Sturmian bounds for H₅⁴⁺ as a piece of the face-centred cubic lattice

Nuclei 1–5, each of charge 1, are fixed at (0,1,0), (1,0,0), (1,2,0), (2,1,0) and (3,1,1), in units of 3/√2. An electron in ℝ³, at distances r₁, …, r₅ from them, has H = −½Δ − 1/r₁ − … − 1/r₅ in atomic units. We enclose its ground energy E.

Bounds are rounded outwards (lower ones down, upper ones up), and the ratios Mv/v up for E's lower bound and down for its upper one. Gaps and percentages of −E come from the printed bounds.

The point group Cs makes the sites within {2,3} equivalent. The table gives the distances Rᵢⱼ, the potential of the other charges Zⱼ, and ⟨H⟩ (rounded up) in each nucleus's own 1s orbital. Distances, overlaps and matrices are shown rounded, but used unrounded.
site | to 1 | to 2 | to 3 | to 4 | to 5 | Σ Zⱼ/Rᵢⱼ | 1s energy
1 | 0 | 3 | 3 | 4.24 | 6.71 | 1.05 | −1.54
2 | 3 | 0 | 4.24 | 3 | 5.20 | 1.09 | −1.58
4 | 4.24 | 3 | 3 | 0 | 3 | 1.24 | −1.72
5 | 6.71 | 5.20 | 5.20 | 3 | 0 | 0.867 | −1.36
Site 4 gives E ≤ −1.72, and merging all 5 units of charge gives E ≥ −12.5.

In the inner product of −½Δ + k²/2, k/rᵢ = Σₙ Pᵢₙ/n, where Pᵢₙ projects on the n² Sturmians of shell n about site i (hydrogen orbitals, all with exponent k). So H ≥ −k²/2 exactly when K = Σ ZᵢPᵢₙ/n is at most k (Birman–Schwinger). Past shell N, replacing 1/n by 1/(N+1) raises K and gives a lower bound on E, while replacing it by 0 gives an upper bound. As Σₙ Pᵢₙ = 1, either leaves a finite matrix.

For N = 1, K ≤ 2.5 + ½Σ ZᵢPᵢ₁, and that sum's nonzero eigenvalues are those of Mᵢⱼ = S(Rᵢⱼ)Zⱼ, with the overlap S(R) = (1+kR)e^(−kR). For a positive v, the top one lies between the least and greatest (Mv)ᵢ/vᵢ (Collatz–Wielandt). At k = 3.05, S(3) = 0.0011 and the rest are under 0.0005. With v = 1 the greatest ratio is 1.004. So K ≤ 2.5 + 1.004/2 ≤ 3.05, and E ≥ −4.65125.
For the upper bound, K ≥ Σ ZᵢPᵢ₁. At k = 1.25, S(3) = 0.112, S(4.24) = 0.031, S(5.20) = 0.011 and S(6.71) = 0.0021. Here are M, with its columns summed over equivalent sites, and a v:
M | 1 | 2,3 | 4 | 5 | v | Mv/v
1 | 1 | 0.223 | 0.031 | 0.002 | 1 | 1.254
2 | 0.112 | 1.031 | 0.112 | 0.011 | 1 | 1.254
4 | 0.031 | 0.223 | 1 | 0.112 | 1 | 1.254
5 | 0.002 | 0.023 | 0.112 | 1 | 0 | –
So K reaches 1.254 ≥ 1.25, and E ≤ −0.78125.

More shells, with k tuned, give these bounds in interval arithmetic. Only functions invariant under Cs are needed, as the ground state is positive.
N | functions | tail 5/(N+1) | lower | upper | gap/(−E) | time
1 | 4 | 5/2 | −4.51 | −0.79 | 204% | 30 ms
2 | 17 | 5/3 | −2.76 | −1.08 | 92% | 30 ms
3 | 44 | 5/4 | −2.13 | −1.40 | 40% | 30 ms
4 | 90 | 1 | −1.93 | −1.62 | 17% | 50 ms
6 | 259 | 5/7 | −1.853 | −1.786 | 3.7% | 0.1 s
8 | 564 | 5/9 | −1.838 | −1.811 | 1.5% | 0.4 s
12 | 1742 | 5/13 | −1.8309 | −1.8231 | 0.43% | 5.9 s
From N = 8 to 12 the gap falls like N^−3.1. The upper bound passes site 4's −1.72 by N = 6. An uncertified Ritz calculation in 251 Gaussians gives −1.8278.

A cut only misprices the weight beyond it. Here, uncertified, are the N = 12 trial state's weights ⟨Pᵢₙ⟩ in percent, the Gaussians' ⟨1/rᵢ⟩ = −∂E/∂Zᵢ, and the same derivative of the N = 2 lower bound.
site | n=1 | 2 | 3 | 4 | 5 | 6 | 7 | n>7 | ⟨1/rᵢ⟩ | at N=2
1 | 6.7 | 11.0 | 20.5 | 26.0 | 18.1 | 7.5 | 3.6 | 6.6 | 0.373 | 1.06
2 | 12.4 | 16.7 | 25.0 | 25.6 | 12.3 | 2.5 | 1.6 | 3.9 | 0.460 | 1.09
4 | 36.3 | 25.3 | 17.8 | 12.2 | 4.6 | 1.1 | 0.8 | 1.9 | 0.703 | 1.23
5 | 0.9 | 3.1 | 11.5 | 24.7 | 27.3 | 16.0 | 6.9 | 9.6 | 0.265 | 0.843
So ⟨−½Δ⟩ ≈ −1.828 + 0.373 + 2×0.460 + 0.703 + 0.265 ≈ 0.43. Cutting only some sites from 8 shells to 2 drops the lower bound from −1.838 to −2.068 for {2,3} (13% of −E), −2.019 for {5} (9.9%), −1.983 for {1} (8.0%) and −1.897 for {4} (3.2%).

Multiplying every length by t, at N = 8, with the nuclear repulsion U ≥ 2.672/t:
t | E | gap/(−E) | E + U at least
0.25 | [−4.9240, −4.9174] | 0.13% | 5.76
0.5 | [−3.083, −3.072] | 0.36% | 2.26
0.75 | [−2.284, −2.266] | 0.79% | 1.27
1 | [−1.838, −1.811] | 1.5% | 0.834
1.25 | [−1.561, −1.519] | 2.8% | 0.576
1.5 | [−1.380, −1.317] | 4.8% | 0.401
2 | [−1.19, −1.05] | 13% | 0.146